²⁰O in the d5/2–s1/2–d3/2 shell model with a surface delta force, spin 0

²⁰O is modelled as four neutrons outside an inert ¹⁶O core, in the finite basis of the orbits 0d5/2, 1s1/2 and 0d3/2 at ε = 0, 0.9 and 5.1 MeV. They interact only through the surface delta force −4πA δ(Ω₁₂), with all radial integrals set to 1 and A = 0.7 MeV. Bound E, the lowest of the 9 levels with spin I = 0.

Bounds are rounded outwards (lower ones down, upper ones up). Gaps come from the printed numbers.

Diagonal elements of the interaction V, in MeV:
d5/2–d5/2, J = 0, 2, 4: −2.10, −0.48, −0.20
d5/2–s1/2, J = 2, 3: −0.84, 0
d5/2–d3/2, J = 1…4: 0, −0.24, 0, −0.80
s1/2–s1/2, J = 0: −0.70
s1/2–d3/2, J = 1, 2: 0, −0.56
d3/2–d3/2, J = 0, 2: −1.40, −0.28
Between J = 0 pairs in d5/2, s1/2, d3/2, V ≈ [−2.10, −1.21, −1.71; −1.21, −0.70, −0.99; −1.71, −0.99, −1.40].

Average over all determinants of (d5/2)⁴. Pair counts times means of the unrounded V are 6·(−0.420) for d5/2–d5/2. With Σε = 0, this centroid, taken without regard to spin, is −2.52.

H is the sum over 6 pairs of V + (ε₁ + ε₂)/3, whose lowest eigenvalues are at least −3.395 (J = 0), −1.655 (J = 2), −0.331 (J = 4) and 0.116 (J = 2). So E ≥ 6·(−3.395) ≥ −20.37. By Yang's bound one pair state holds at most 4·10/(2·12) = 5/3 pairs, so filling the multiplets gives E ≥ (5/3)·(−3.395) + (13/3)·(−1.655) ≥ −12.83.

Minimizing ⟨H⟩ over two-body density matrices that obey necessary conditions gives a lower bound. Coupled to good angular momentum, the matrix has 30 entries, with ⟨I²⟩ = 0. D, Q and G require ⟨O†O⟩ ≥ 0 for O = aa, a†a† and a†a, and T1 and T2 require ⟨O†O + OO†⟩ ≥ 0 for a†a†a† and a†a†a, in blocks labelled by the rank of O. Where a row's optimum clearly violates a block not yet imposed, one is named.
conditions | blocks, largest size | E ≥ | gap | violated eigenvalue | time
D | 5, 5 | −11.613 | 203% | G(1): −0.84 | 10 ms
DQ | 10, 5 | −11.613 | 203% | G(1): −0.84 | 20 ms
DG | 11, 8 | −5.579 | 1.9% | T2(1/2): −0.0080 | 40 ms
DQG | 16, 8 | −5.579 | 1.9% | T2(1/2): −0.0080 | 60 ms
+T1 | 22, 10 | −5.579 | 1.9% | T2(1/2): −0.0080 | 80 ms
+T2 | 29, 32 | −5.527 | 0.13% | – | 0.2 s
From above, seniority 0 (5 states, 2 ms) gives −5.510 and diagonalization (81 states, 8 ms) gives −5.523. So −5.527 ≤ E ≤ −5.523 MeV, with the lower bound from the +T2 row, whose own certificate isn't printed. Gaps to that upper bound are shares of 3.003 MeV, the trial state's gain below the centroid.

In the trial state, the DQG certificate's squares make up its gap of 0.056 MeV (D 66%, G 34%). Of its 6 G blocks, these matter most. Listed, from unrounded values, are the lowest eigenvalue at the DQ optimum, the MeV lost if the block is dropped, its squares' value in the trial state, and the main transitions in its leading square (where that is well determined).
block | eigenvalue | loss | value | transitions
(1) | −0.84 | 1.2 | 0.01 | –
(3) | −0.45 | 1.0 | 0.003 | 50% d5/2→d5/2, 30% s1/2→d5/2, 10% d3/2→d3/2
(2) | −0.41 | 0.011 | 0.01 | 58% d3/2→d5/2, 17% d3/2→s1/2, 14% s1/2→d5/2

The orbits' occupations (uncertified), and the number of pairs in the fullest J = 0 state:
optimum | d5/2 | s1/2 | d3/2 | pairs
DQ | 2.64 | 0.84 | 0.52 | 3.43
DQG | 3.43 | 0.46 | 0.11 | 1.48
+T1 | 3.43 | 0.46 | 0.11 | 1.48
+T2 | 3.41 | 0.48 | 0.10 | 1.48
seniority 0 | 3.40 | 0.49 | 0.10 | 1.48
diagonalization | 3.41 | 0.49 | 0.10 | 1.48

The lowest level of each of these spins, with the same H, has these two lower bounds and upper bound:
I | DQG | +T2 | E ≤
0 | −5.58 | −5.53 | −5.52
2 | −5.13 | −4.91 | −3.82
4 | −3.84 | −3.11 | −2.85
6 | −0.26 | 2.56 | 2.57
Above the I = 0 level, I = 2 lies at 0.61 to 1.71, I = 4 lies at 2.41 to 2.68 and I = 6 lies at 8.08 to 8.10 MeV.